# Completing a square for each off-diagonal term: 4 electrons in 4 orbitals of [O=CHO···CH₃···SH]⁻ with C1 1.52 Å from O5 and 3.01 Å from S

The reacting complex [O=CHO···CH₃···SH]⁻, with C1 1.52 Å from O5 and 3.01 Å from S, in a straight line. Bond lengths in Å: C1–H3 1.08. We keep 4 electrons in 4 localized RHF/6-31G* orbitals, and freeze the other 46. Filled in the mean field: 1 = σ(C1–H3), 2 = p(S). Empty: 3 = σ*(C1–O5), 4 = σ*(C1–H3). Only the repulsion integrals that round to at least 40 millihartree in size are kept, and the mean field of the others is included in h.

H = Σ h_pq E_pq + ½ Σ (pq|rs) (E_pq E_rs − δ_qr E_ps), where E_pq = a†_p↑ a_q↑ + a†_p↓ a_q↓. It is defined by these rounded integrals, in units of 10 millihartree, with h_pq = h_qp and (pq|rs) = (qp|rs) = (rs|pq). Any others are zero.
h11 = −164, h22 = −92, h33 = −70, h44 = −72, h12 = −2, h34 = 1
(11|11) = 71, (11|22) = 19, (11|33) = 46, (11|44) = 65, (22|22) = 44, (22|33) = 18, (22|44) = 19, (33|33) = 62, (33|44) = 45, (44|44) = 64
(14|14) = 16
(33|14) = 11, (33|23) = −4

Proved bounds are rounded outwards, the gaps between them come from the printed numbers, and a number after “at most” is rounded up. Means, estimates and other approximate numbers below are rounded one at a time, so a list of them can miss its exact total in the last digit, and one that shows as zero may just be small. The bounds and gains that are used to compare choices come from unrounded coefficients, so a proof with rounded ones can differ from them. Choices that are combined are tuned again together, so their gains do not simply add.

The aim is to bound the lowest energy E with two up and two down electrons from below, by using the Cauchy–Schwarz inequality to trade every term that moves electrons for terms that only count them.

## A trial state

H is small enough to diagonalize numerically, so we use the ground state and its energy to choose a short trial state, allowing up to nine configurations and 30 determinants in all. For an upper bound, mix these configurations, where |2200⟩ means a†_1↑ a†_1↓ a†_2↑ a†_2↓ acting on the vacuum, and so on:
φ1 = |2200⟩
φ2 = |0202⟩
The determinant |2200⟩ has the energy −2·164 − 2·92 + 71 + 44 + 4·19 = −321. By the Slater–Condon rules, the lower triangle of ⟨φi|H + 321|φj⟩ is
φ1: 0
φ2: 16, 177
Take ψ = 100 φ1 − 9 φ2. Then ⟨ψ|H + 321|ψ⟩ = −14463 and ⟨ψ|ψ⟩ = 10081, so E ≤ −321 − 14463/10081 ≤ −322.43.

## The terms to pay for

Write a1 = a_1↑ and b1 = a_1↓, x1 = a1†a1 and y1 = b1†b1 for their occupations, x1′ = 1 − x1, and so on. Let D be the part of H that is diagonal in these occupations. The ground state can be taken even or odd under reversing all spins. Then a term and its mirror image have the same mean, so we add their coefficients, and we average over each determinant and its mirror image. Measured from −321, D has the values
|2200⟩ 0, |2↑↓0⟩ 50, |↑2↓0⟩ 67, |2↑0↓⟩ 71, |↑20↓⟩ 86, |↑↓↓↑⟩ 119, |↑↓20⟩ 134, |↑↓↑↓⟩ 135, |↑↑↓↓⟩ 135, |↑↓02⟩ 156, |02↑↓⟩ 158, |2020⟩ 170, |20↑↓⟩ 173, |0220⟩ 175, |0202⟩ 177, |2002⟩ 212, |0↑2↓⟩ 224, |0↑↓2⟩ 225, |↑02↓⟩ 254, |↑0↓2⟩ 257, |0022⟩ 343

The amplitude of a single hop can depend on the other occupations. Wherever the hop can act, we can rewrite it by using x + x′ = 1 and the fixed numbers of electrons: the x add up to 2 and the y add up to 2. We choose the form whose pieces will be cheapest, which usually means factors that are rarely 1 in ψ:
a2†a1: −4 becomes −4 x3′ − 4 x3
a4†a1: 22 x3 + 22 y3 becomes 22 x2′ + 22 y3
a4†a3: 2 becomes 2 x1′ + 2 x1

The rest of H is then Σ t (X + X†), with these terms.

| term | X | t | 2t ⟨X⟩ in ψ |
| --- | --- | --- | --- |
| 1 | a1†b4†b1a4 | 16 | 0.00 |
| 2 | a4†b4†b1a1 | 16 | −2.86 |
| 3 | x3a2†a1 | −4 | 0.00 |
| 4 | x3′a2†a1 | −4 | 0.00 |
| 5 | y3a3†a2 | −8 | 0.00 |
| 6 | x2′a4†a1 | 22 | 0.00 |
| 7 | y3a4†a1 | 22 | 0.00 |
| 8 | x1a4†a3 | 2 | 0.00 |
| 9 | x1′a4†a3 | 2 | 0.00 |

## Choosing how to factor each term

If X = ±A†B, and α and β are positive with αβ ≥ t², then
α A†A + β B†B + t (X + X†) = (αA ± tB)†(αA ± tB)/α + (β − t²/α) B†B ≥ 0.
So the term can be traded for −α A†A − β B†B, which is diagonal. In a state where these two have the means p and q, the best ratio is α/β = q/p, and the trade costs 2|t| √(pq). We want the factoring with the smallest pq, among those with at most two fermion operators in each factor. To estimate p and q, use ψ, adding 0.001 to the probability of every determinant, without normalizing again, so that none is free.

Term 1, a1†b4†b1a4:
(b4a1)†(b1a4): ⟨x1y4⟩ ≈ 0.009 and ⟨x4y1⟩ ≈ 0.009, which costs about 0.29
−(b1†a1)†(b4†a4): ⟨x1y1′⟩ ≈ 0.009 and ⟨x4y4′⟩ ≈ 0.009, which costs about 0.29
(a4†a1)†(b4†b1): ⟨x1x4′⟩ ≈ 1.004 and ⟨y1y4′⟩ ≈ 1.004, which costs about 32.13
(b1†b4)†(a1†a4): ⟨y1′y4⟩ ≈ 0.020 and ⟨x1′x4⟩ ≈ 0.020, which costs about 0.64
−(a4†b4)†(a1†b1): ⟨x4′y4⟩ ≈ 0.009 and ⟨x1′y1⟩ ≈ 0.009, which costs about 0.29
(a4†b1†)†(a1†b4†): ⟨x4′y1′⟩ ≈ 0.009 and ⟨x1′y4′⟩ ≈ 0.009, which costs about 0.29
Take (b4a1)†(b1a4).

Term 2, a4†b4†b1a1:
(b4a4)†(b1a1): ⟨x4y4⟩ ≈ 0.01703 and ⟨x1y1⟩ ≈ 1.00097, which costs about 4.18
−(b1†a4)†(b4†a1): ⟨x4y1′⟩ ≈ 0.01703 and ⟨x1y4′⟩ ≈ 1.00097, which costs about 4.18
(a1†a4)†(b4†b1): ⟨x1′x4⟩ ≈ 0.02003 and ⟨y1y4′⟩ ≈ 1.00397, which costs about 4.54
(b1†b4)†(a4†a1): ⟨y1′y4⟩ ≈ 0.02003 and ⟨x1x4′⟩ ≈ 1.00397, which costs about 4.54
−(a1†b4)†(a4†b1): ⟨x1′y4⟩ ≈ 0.01703 and ⟨x4′y1⟩ ≈ 1.00097, which costs about 4.18
(a1†b1†)†(a4†b4†): ⟨x1′y1′⟩ ≈ 0.01703 and ⟨x4′y4′⟩ ≈ 1.00097, which costs about 4.18
Take (b4a4)†(b1a1).

Term 5, y3a3†a2:
(b3a3)†(b3a2): ⟨x3y3⟩ ≈ 0.009 and ⟨x2y3⟩ ≈ 0.009, which costs about 0.14
−(a2†b3)†(a3†b3): ⟨x2′y3⟩ ≈ 0.009 and ⟨x3′y3⟩ ≈ 0.009, which costs about 0.14
(y3)†(a3†a2): ⟨y3⟩ ≈ 0.018 and ⟨x2x3′⟩ ≈ 1.012, which costs about 2.16
(a2†a3)†(y3): ⟨x2′x3⟩ ≈ 0.012 and ⟨y3⟩ ≈ 0.018, which costs about 0.24
Take (b3a3)†(b3a2).

Term 7, y3a4†a1:
(b3a4)†(b3a1): ⟨x4y3⟩ ≈ 0.009 and ⟨x1y3⟩ ≈ 0.009, which costs about 0.40
−(a1†b3)†(a4†b3): ⟨x1′y3⟩ ≈ 0.009 and ⟨x4′y3⟩ ≈ 0.009, which costs about 0.40
(y3)†(a4†a1): ⟨y3⟩ ≈ 0.01800 and ⟨x1x4′⟩ ≈ 1.00397, which costs about 5.91
(a1†a4)†(y3): ⟨x1′x4⟩ ≈ 0.02003 and ⟨y3⟩ ≈ 0.01800, which costs about 0.84
Take (b3a4)†(b3a1).

## Balancing the squares

Factor the other terms by the same rule. The bound will be the lowest value of what is left of D, so no determinant may be lowered too far. Each proof is tuned with a small margin for rounding and a slight preference for small α and β, which can lower its bound a little. With the ratios that suit ψ, |2200⟩ would be left at about −2.1. Shifting the ratios numerically, to make the lowest value as high as possible, gives these.

| term | t | X | α A†A | β B†B | slack in ψ |
| --- | --- | --- | --- | --- | --- |
| 1 | 16 | (b4a1)†(b1a4) | 16 x1y4 | 16 x4y1 | 0.00 |
| 2 | 16 | (b4a4)†(b1a1) | 137 x4y4 | 1.87 x1y1 | 0.10 |
| 3 | −4 | (a3a2)†(a3a1) | 4 x2x3 | 4 x1x3 | 0.00 |
| 4 | −4 | −(a1†a3†)†(a2†a3†) | 4 x1′x3′ | 4 x2′x3′ | 0.03 |
| 5 | −8 | (b3a3)†(b3a2) | 8 x3y3 | 8 x2y3 | 0.00 |
| 6 | 22 | (a1†a2†)†(a2†a4†) | 22 x1′x2′ | 22 x2′x4′ | 0.00 |
| 7 | 22 | (b3a4)†(b3a1) | 22 x4y3 | 22 x1y3 | 0.00 |
| 8 | 2 | (a4a1)†(a3a1) | 0.25 x1x4 | 16 x1x3 | 0.00 |
| 9 | 2 | −(a1†a3†)†(a1†a4†) | 0.25 x1′x3′ | 16 x1′x4′ | 0.00 |

What is left of D is
|2200⟩ −1.87, |2↑↓0⟩ 12.13, |↑2↓0⟩ 42, |2↑0↓⟩ 51.005, |↑20↓⟩ 67.875, |↑↓↓↑⟩ 84.875, |↑↓20⟩ 80, |↑↓↑↓⟩ 80.875, |↑↑↓↓⟩ 93, |↑↓02⟩ −1.25, |02↑↓⟩ 130.875, |2020⟩ 96.13, |20↑↓⟩ 110.005, |0220⟩ 139, |0202⟩ 35.75, |2002⟩ 36.88, |0↑2↓⟩ 180, |0↑↓2⟩ 59.875, |↑02↓⟩ 176, |↑0↓2⟩ 68.875, |0022⟩ 154
Its lowest value gives E ≥ −321 − 1.87 = −322.87. That is at most 0.44 below the upper bound. The slacks in the table account for 0.13, and determinants that are left above the lowest for 0.30. Rounding accounts for the remaining 0.01.

## Looking for better squares

No ratios can do much better with these squares, because they can't rule out a mixture of determinants with about these probabilities, each including its mirror image, in which the terms lower the energy by as much as the squares allow:
|2200⟩ 0.987, |2↑↓0⟩ 0.0000069, |↑2↓0⟩ 0.0000027, |↑↓02⟩ 0.013
These are rounded, and any under 0.000001 are left out, so they may not add up to exactly 1.

A new square can help only if it rules that mixture out.
- Another factoring can help only if its pq is smaller for the mixture.
- Putting 1 = a†a + aa† between A† and B, for any spin orbital, gives factors with one more fermion operator, which lower fewer determinants.
- A square of two products lets its term lower the energy, whatever its sign in ψ. If the term doesn't really lower the energy, add a third product that cancels the other two on ψ. Its cross terms change other terms' coefficients.

For each term, we scan all the other factorings, and all the ways to insert 1 just once in its present factoring, to find which cost least for the mixture. We also scan the terms' factors for a third product that cancels well. The candidates are the most promising few of each kind, judged by their costs and by the terms' signs in ψ.

With the best unrounded ratios, the squares so far give about −322.86. Here are the candidates that the scan picks, with costs from the unrounded probabilities, and each with the rise from that when all the ratios are balanced again (computed, not proved).
1. Factor some of term 1 as −(b1†a1)†(b4†a4). Its cost for the mixture goes from 0.21 to 0.00. Rise: 0.18.
2. Insert x2 + x2′ in term 1, for −(b4a2a1)†(b1a4a2) + (a2†b4a1)†(a2†b1a4). Its cost for the mixture goes from 0.21 to 0.00. Rise: 0.15.
3. Factor some of term 2 as (a1†b1†)†(a4†b4†). Its cost for the mixture goes from 3.67 to 0.02. Rise: 0.42.
4. Insert x1 + x1′ in term 2, for −(a1†b4a4)†(x1b1). Its cost for the mixture goes from 3.67 to 2.59. Rise: 0.42.
5. Insert y2 + y2′ in term 4, for −(a1†a3†b2)†(a2†a3†b2) − (a1†a3†b2†)†(a2†a3†b2†). Its cost for the mixture goes from 0.05 to 0.00. Rise: 0.05.
We add them in turn, largest rise first, and keep up to four that each gain more than 0.03 plus 6% of the gap to the upper bound, both alone and on top of those already kept. If together they close less than 15% of that gap, we keep none.
Take candidate 4, for a bound of about −322.44.

We scan again, and try five candidates, but none raises the bound by as much as 0.01 (computed, not proved).

## The improved proof

| term | t | X | α A†A | β B†B | slack in ψ |
| --- | --- | --- | --- | --- | --- |
| 1 | 16 | (b4a1)†(b1a4) | 16 x1y4 | 16 x4y1 | 0.00 |
| 2 | 16 | −(a1†b4a4)†(x1b1) | 177 x1′x4y4 | 1.45 x1y1 | 0.00 |
| 3 | −4 | (a3a2)†(a3a1) | 4 x2x3 | 4 x1x3 | 0.00 |
| 4 | −4 | −(a1†a3†)†(a2†a3†) | 0.46 x1′x3′ | 35 x2′x3′ | 0.00 |
| 5 | −8 | (b3a3)†(b3a2) | 8 x3y3 | 8 x2y3 | 0.00 |
| 6 | 22 | (a1†a2†)†(a2†a4†) | 22 x1′x2′ | 22 x2′x4′ | 0.00 |
| 7 | 22 | (b3a4)†(b3a1) | 22 x4y3 | 22 x1y3 | 0.00 |
| 8 | 2 | (a4a1)†(a3a1) | 2 x1x4 | 2 x1x3 | 0.00 |
| 9 | 2 | −(a1†a3†)†(a1†a4†) | 0.24 x1′x3′ | 17 x1′x4′ | 0.00 |

What is left of D is
|2200⟩ −1.45, |2↑↓0⟩ 19.55, |↑2↓0⟩ 41.5, |2↑0↓⟩ 35.05, |↑20↓⟩ 69.65, |↑↓↓↑⟩ 68, |↑↓20⟩ 86.5, |↑↓↑↓⟩ 89.65, |↑↑↓↓⟩ 93, |↑↓02⟩ 32.65, |02↑↓⟩ 132.15, |2020⟩ 110.55, |20↑↓⟩ 101.05, |0220⟩ 138, |0202⟩ −0.7, |2002⟩ 141.55, |0↑2↓⟩ 179.5, |0↑↓2⟩ 21.65, |↑02↓⟩ 183, |↑0↓2⟩ 101, |0022⟩ 114
Its lowest value gives E ≥ −321 − 1.45 = −322.45. That is at most 0.02 below the upper bound. The slacks in the table account for 0.00, and determinants that are left above the lowest for 0.01. Rounding accounts for the remaining 0.01.

## Result

So −322.45 ≤ E ≤ −322.43 is proved for this Hamiltonian. The window is 0.02 wide (about 0.20 millihartree), against the 1.43 by which the upper bound lies below the lowest determinant. Diagonalizing in floating point gives E ≈ −322.44, which isn't part of the proof.

# The same method for four empty orbitals and one lone pair of carbodiimide with its N1–C and C–N3 bonds stretched to 2.75 Å

Carbodiimide (CH₂N₂, SMILES N=C=N, with its heavy atoms numbered from the left), with its N1–C and C–N3 bonds stretched from 1.20 to 2.75 Å. We keep 2 electrons in 5 delocalized RHF/6-31G* orbitals, named by their main parts, and freeze the other 20. Filled in the mean field: 1 = p(C). Empty: 2 = p(N1) + p(N3) − p′(C), 3 = pz(C) + p(N1) − p(N3), 4 = pz(C) − p(N1) + p(N3), 5 = p(N1) + p(N3) + p′(C). Only the repulsion integrals that round to at least 40 millihartree in size are kept, and the mean field of the others is included in h.

H = Σ h_pq E_pq + ½ Σ (pq|rs) (E_pq E_rs − δ_qr E_ps), where E_pq = a†_p↑ a_q↑ + a†_p↓ a_q↓. It is defined by these rounded integrals, in units of 10 millihartree, with h_pq = h_qp and (pq|rs) = (qp|rs) = (rs|pq). Any others are zero.
h11 = −88, h22 = −60, h33 = −46, h44 = −77, h55 = −63, h12 = 5, h15 = 4, h25 = 30, h34 = −27
(11|11) = 55, (11|22) = 34, (11|33) = 28, (11|44) = 44, (11|55) = 39, (22|22) = 34, (22|33) = 32, (22|44) = 34, (22|55) = 36, (33|33) = 34, (33|44) = 31, (33|55) = 32, (44|44) = 44, (44|55) = 38, (55|55) = 39
(23|23) = 13, (24|24) = 5, (25|25) = 14, (34|34) = 12, (35|35) = 11, (45|45) = 5
(11|12) = −5, (11|15) = −4, (11|25) = −15, (11|34) = 14, (44|25) = −10, (44|34) = 11, (55|25) = −7, (55|34) = 5
(23|24) = −7, (23|35) = 11, (23|45) = −7, (24|35) = −7, (25|34) = −12, (35|45) = −5

The aim is to bound the lowest energy E with two up and no down electrons from below, by using the Cauchy–Schwarz inequality to trade every term that moves electrons for terms that only count them.

## A trial state

H is small enough to diagonalize numerically, so we use the ground state and its energy to choose a short trial state, allowing up to nine configurations and 30 determinants in all. For an upper bound, mix these configurations, where |0↑0↑0⟩ means a†_2↑ a†_4↑ acting on the vacuum, and so on:
φ1 = |0↑0↑0⟩
φ2 = |000↑↑⟩
φ3 = |0↑↑00⟩
φ4 = |00↑0↑⟩
φ5 = |↑00↑0⟩
φ6 = |↑0↑00⟩
The determinant |0↑0↑0⟩ has the energy −60 − 77 + 34 − 5 = −108. By the Slater–Condon rules, the lower triangle of ⟨φi|H + 108|φj⟩ is
φ1: 0
φ2: −20, 1
φ3: −20, 5, 21
φ4: 5, −17, −19, 20
φ5: 5, −4, 0, 0, −13
φ6: 0, 0, 5, −4, −13, 2
Take ψ = 50 φ1 + 42 φ2 + 25 φ3 + 20 φ4 − 14 φ5 − 8 φ6. Then ⟨ψ|H + 108|ψ⟩ = −146519 and ⟨ψ|ψ⟩ = 5549, so E ≤ −108 − 146519/5549 ≤ −134.40.

## The terms to pay for

Measured from −108, D has the values
|↑00↑0⟩ −13, |↑↑000⟩ −6, |↑000↑⟩ −4, |0↑0↑0⟩ 0, |000↑↑⟩ 1, |↑0↑00⟩ 2, |00↑↑0⟩ 4, |0↑00↑⟩ 7, |00↑0↑⟩ 20, |0↑↑00⟩ 21

The amplitude of a single hop can depend on the other occupations. Wherever the hop can act, we can rewrite it by using x + x′ = 1 and the fixed numbers of electrons: the x add up to 2 and the y add up to 0. We choose the form whose pieces will be cheapest, which usually means factors that are rarely 1 in ψ:
a2†a1: 5 − 5 y1 becomes 5 x3 + 5 x4 + 5 x5
a4†a3: −27 + 14 x1 + 14 y1 + 7 x2 + 11 y4 + 10 x5 + 5 y5 becomes −13 x1 − 20 x2 − 17 x5
a5†a1: 4 − 4 y1 becomes 4 x2 + 4 x3 + 4 x4
a5†a2: 30 − 15 x1 − 15 y1 − 11 x3 − 10 x4 − 10 y4 − 7 y5 becomes 15 x1 + 19 x3 + 20 x4

The rest of H is then Σ t (X + X†), with these terms.

| term | X | t | 2t ⟨X⟩ in ψ |
| --- | --- | --- | --- |
| 1 | a3†a5†a4a2 | 5 | 1.80 |
| 2 | a4†a5†a3a2 | 5 | 1.89 |
| 3 | x3a2†a1 | 5 | −0.36 |
| 4 | x4a2†a1 | 5 | −1.26 |
| 5 | x5a2†a1 | 5 | 0.00 |
| 6 | x1a4†a3 | −13 | −0.52 |
| 7 | x2a4†a3 | −20 | −9.01 |
| 8 | x5a4†a3 | −17 | −5.15 |
| 9 | x2a5†a1 | 4 | 0.00 |
| 10 | x3a5†a1 | 4 | 0.23 |
| 11 | x4a5†a1 | 4 | 0.85 |
| 12 | x1a5†a2 | 15 | 0.00 |
| 13 | x3a5†a2 | 19 | −3.42 |
| 14 | x4a5†a2 | 20 | −15.14 |

## Choosing how to factor each term

Term 2, a4†a5†a3a2:
(a5a4)†(a3a2): ⟨x4x5⟩ ≈ 0.3189 and ⟨x2x3⟩ ≈ 0.1136, which costs about 1.90
−(a3†a4)†(a5†a2): ⟨x3′x4⟩ ≈ 0.807 and ⟨x2x5′⟩ ≈ 0.566, which costs about 6.76
(a2†a4)†(a5†a3): ⟨x2′x4⟩ ≈ 0.356 and ⟨x3x5′⟩ ≈ 0.127, which costs about 2.13
(a3†a5)†(a4†a2): ⟨x3′x5⟩ ≈ 0.321 and ⟨x2x4′⟩ ≈ 0.116, which costs about 1.93
−(a2†a5)†(a4†a3): ⟨x2′x5⟩ ≈ 0.393 and ⟨x3x4′⟩ ≈ 0.199, which costs about 2.80
(a2†a3†)†(a4†a5†): ⟨x2′x3′⟩ ≈ 0.356 and ⟨x4′x5′⟩ ≈ 0.127, which costs about 2.13
Take (a5a4)†(a3a2).

Term 6, x1a4†a3:
(a4a1)†(a3a1): ⟨x1x4⟩ ≈ 0.0363 and ⟨x1x3⟩ ≈ 0.0125, which costs about 0.55
−(a3†a1)†(a4†a1): ⟨x1x3′⟩ ≈ 0.0383 and ⟨x1x4′⟩ ≈ 0.0145, which costs about 0.61
(x1)†(a4†a3): ⟨x1⟩ ≈ 0.051 and ⟨x3x4′⟩ ≈ 0.199, which costs about 2.62
(a3†a4)†(x1): ⟨x3′x4⟩ ≈ 0.807 and ⟨x1⟩ ≈ 0.051, which costs about 5.27
Take (a4a1)†(a3a1).

Term 7, x2a4†a3:
(a4a2)†(a3a2): ⟨x2x4⟩ ≈ 0.4515 and ⟨x2x3⟩ ≈ 0.1136, which costs about 9.06
−(a3†a2)†(a4†a2): ⟨x2x3′⟩ ≈ 0.4535 and ⟨x2x4′⟩ ≈ 0.1156, which costs about 9.16
(x2)†(a4†a3): ⟨x2⟩ ≈ 0.5672 and ⟨x3x4′⟩ ≈ 0.1993, which costs about 13.45
(a3†a4)†(x2): ⟨x3′x4⟩ ≈ 0.807 and ⟨x2⟩ ≈ 0.567, which costs about 27.06
Take (a4a2)†(a3a2).

Term 14, x4a5†a2:
−(a5a4)†(a4a2): ⟨x4x5⟩ ≈ 0.3189 and ⟨x2x4⟩ ≈ 0.4515, which costs about 15.18
−(a2†a4)†(a5†a4): ⟨x2′x4⟩ ≈ 0.356 and ⟨x4x5′⟩ ≈ 0.489, which costs about 16.69
(x4)†(a5†a2): ⟨x4⟩ ≈ 0.808 and ⟨x2x5′⟩ ≈ 0.566, which costs about 27.05
(a2†a5)†(x4): ⟨x2′x5⟩ ≈ 0.393 and ⟨x4⟩ ≈ 0.808, which costs about 22.54
Take −(a5a4)†(a4a2).

## Balancing the squares

Factor the other terms by the same rule. With the ratios that suit ψ, |00↑0↑⟩ would be left at about −53.3. Shifting the ratios numerically, to make the lowest value as high as possible, gives these.

| term | t | X | α A†A | β B†B | slack in ψ |
| --- | --- | --- | --- | --- | --- |
| 1 | 5 | (a5a3)†(a4a2) | 8.3 x3x5 | 3.02 x2x4 | 3.76 |
| 2 | 5 | (a5a4)†(a3a2) | 3.49 x4x5 | 7.18 x2x3 | 3.81 |
| 3 | 5 | (a3a2)†(a3a1) | 2.48 x2x3 | 10.1 x1x3 | 0.04 |
| 4 | 5 | (a4a2)†(a4a1) | 2.66 x2x4 | 9.42 x1x4 | 0.27 |
| 5 | 5 | (a5a2)†(a5a1) | 5 x2x5 | 5 x1x5 | 0.00 |
| 6 | −13 | (a4a1)†(a3a1) | 7.87 x1x4 | 21.5 x1x3 | 0.00 |
| 7 | −20 | (a4a2)†(a3a2) | 12.99 x2x4 | 30.8 x2x3 | 0.31 |
| 8 | −17 | (a5a4)†(a5a3) | 11.04 x4x5 | 26.2 x3x5 | 0.25 |
| 9 | 4 | −(a5a2)†(a2a1) | 4 x2x5 | 4 x1x2 | 0.00 |
| 10 | 4 | −(a5a3)†(a3a1) | 2.13 x3x5 | 7.53 x1x3 | 0.47 |
| 11 | 4 | −(a5a4)†(a4a1) | 2.29 x4x5 | 7.01 x1x4 | 1.82 |
| 12 | 15 | (a5a1)†(a2a1) | 15 x1x5 | 15 x1x2 | 0.00 |
| 13 | 19 | −(a5a3)†(a3a2) | 20.4 x3x5 | 17.7 x2x3 | 0.04 |
| 14 | 20 | −(a5a4)†(a4a2) | 21.4 x4x5 | 18.7 x2x4 | 0.09 |

What is left of D is
|↑00↑0⟩ −37.3, |↑↑000⟩ −25, |↑000↑⟩ −24, |0↑0↑0⟩ −37.37, |000↑↑⟩ −37.22, |↑0↑00⟩ −37.13, |00↑↑0⟩ 4, |0↑00↑⟩ −2, |00↑0↑⟩ −37.03, |0↑↑00⟩ −37.16
Its lowest value gives E ≥ −108 − 37.37 = −145.37. That is at most 10.97 below the upper bound. The slacks in the table account for 10.86, and determinants that are left above the lowest for 0.10. Rounding accounts for the remaining 0.01.

## Looking for better squares

No ratios can do much better with these squares, because they can't rule out a mixture of determinants with about these probabilities, in which the terms lower the energy by as much as the squares allow:
|↑00↑0⟩ 0.093, |0↑0↑0⟩ 0.330, |000↑↑⟩ 0.286, |↑0↑00⟩ 0.034, |00↑0↑⟩ 0.119, |0↑↑00⟩ 0.138
These are rounded, and any under 0.000001 are left out, so they may not add up to exactly 1.

With the best unrounded ratios, the squares so far give about −145.22. Here are the candidates that the scan picks, with costs from the unrounded probabilities, and each with the rise from that when all the ratios are balanced again (computed, not proved).
1. Factor some of term 1 as (a4†a5)†(a3†a2). Its cost for the mixture goes from 1.98 to 1.98. Rise: 0.00.
2. Factor some of term 2 as (a3†a5)†(a4†a2). Its cost for the mixture goes from 1.99 to 1.99. Rise: 0.00.
3. Square a4a2 − a3a2 − 1.3 a5a3 for term 7. That term's full cost for the mixture is 8.54, and it contributes −9.01 in ψ. Rise: 0.00.
4. Square a5a4 − a5a3 − 0.88 a3a2 for term 8. That term's full cost for the mixture is 6.28, and it contributes −5.15 in ψ. Rise: 0.00.
5. Square a5a4 − a4a2 + 0.32 a3a2 for term 14. That term's full cost for the mixture is 12.28, and it contributes −15.14 in ψ. Rise: 3.52.
Take candidate 5, for a bound of about −141.70.

What can't be ruled out now is a mixture of determinants with about these probabilities, in which the terms lower the energy by as much as the squares allow:
|↑00↑0⟩ 0.142, |0↑0↑0⟩ 0.334, |000↑↑⟩ 0.266, |↑0↑00⟩ 0.048, |00↑0↑⟩ 0.117, |0↑↑00⟩ 0.094
These are rounded, and any under 0.000001 are left out, so they may not add up to exactly 1.

With the best unrounded ratios, the squares so far give about −141.70. Here are the candidates that the scan picks, with costs from the unrounded probabilities, and each with the rise from that when all the ratios are balanced again (computed, not proved).
1. Factor some of term 1 as (a4†a5)†(a3†a2). Its cost for the mixture goes from 1.97 to 1.97. Rise: 0.00.
2. Square a5a3 + a4a2 − 2.8 a3a2 for term 1. That term's full cost for the mixture is 1.97, and it contributes 1.80 in ψ. Rise: 3.30.
3. Factor some of term 2 as (a3†a5)†(a4†a2). Its cost for the mixture goes from 1.58 to 1.58. Rise: 0.00.
4. Square a4a2 − a3a2 − 1.3 a5a3 for term 7. That term's full cost for the mixture is 7.07, and it contributes −9.01 in ψ. Rise: 0.00.
5. Square a5a4 − a5a3 − 0.88 a3a2 for term 8. That term's full cost for the mixture is 6.00, and it contributes −5.15 in ψ. Rise: 0.00.
Take candidate 2, for a bound of about −138.40.

We allow only two rounds, so we stop here.

## The improved proof

With |A|² = A†A, subtract
15.6|a5a4 − a4a2 + 0.32 a3a2|², which takes 15.6 x4x5 + 15.6 x2x4 + 1.59744 x2x3 from D
5|a5a3 + a4a2 − 2.8 a3a2|², which takes 5 x3x5 + 5 x2x4 + 39.2 x2x3 from D
That leaves t = 0 for term 1, t = 0.008 for term 2, t = −1.008 for term 7, t = 5 for term 13 and t = 4.4 for term 14.

| term | t | X | α A†A | β B†B | slack in ψ |
| --- | --- | --- | --- | --- | --- |
| 2 | 0.008 | (a5a4)†(a3a2) | 0.01 x4x5 | 0.01 x2x3 | 0.01 |
| 3 | 5 | (a3a2)†(a3a1) | 4.47 x2x3 | 5.6 x1x3 | 0.21 |
| 4 | 5 | (a4a2)†(a4a1) | 4.58 x2x4 | 5.46 x1x4 | 0.99 |
| 5 | 5 | (a5a2)†(a5a1) | 5 x2x5 | 5 x1x5 | 0.00 |
| 6 | −13 | (a4a1)†(a3a1) | 7.38 x1x4 | 22.9 x1x3 | 0.00 |
| 7 | −1.008 | (a4a2)†(a3a2) | 0.6 x2x4 | 1.7 x2x3 | 0.01 |
| 8 | −17 | (a5a4)†(a5a3) | 8.17 x4x5 | 35.4 x3x5 | 0.00 |
| 9 | 4 | −(a5a2)†(a2a1) | 4 x2x5 | 4 x1x2 | 0.00 |
| 10 | 4 | −(a5a3)†(a3a1) | 4.11 x3x5 | 3.9 x1x3 | 0.57 |
| 11 | 4 | −(a5a4)†(a4a1) | 3.48 x4x5 | 4.6 x1x4 | 2.12 |
| 12 | 15 | (a5a1)†(a2a1) | 15 x1x5 | 15 x1x2 | 0.00 |
| 13 | 5 | −(a5a3)†(a3a2) | 5.76 x3x5 | 4.35 x2x3 | 0.00 |
| 14 | 4.4 | −(a5a4)†(a4a2) | 4.19 x4x5 | 4.63 x2x4 | 0.09 |

What is left of D is
|↑00↑0⟩ −30.44, |↑↑000⟩ −25, |↑000↑⟩ −24, |0↑0↑0⟩ −30.41, |000↑↑⟩ −30.45, |↑0↑00⟩ −30.4, |00↑↑0⟩ 4, |0↑00↑⟩ −2, |00↑0↑⟩ −30.27, |0↑↑00⟩ −30.32744
Its lowest value gives E ≥ −108 − 30.45 = −138.45. That is at most 4.05 below the upper bound. The slacks in the table account for 4.00, the squares of three products for 0.00, and determinants that are left above the lowest for 0.05.

## Result

So −138.45 ≤ E ≤ −134.40 is proved for this Hamiltonian. The window is 4.05 wide (about 41 millihartree), against the 13.4 by which the upper bound lies below the lowest determinant. Diagonalizing in floating point gives E ≈ −134.41, which isn't part of the proof.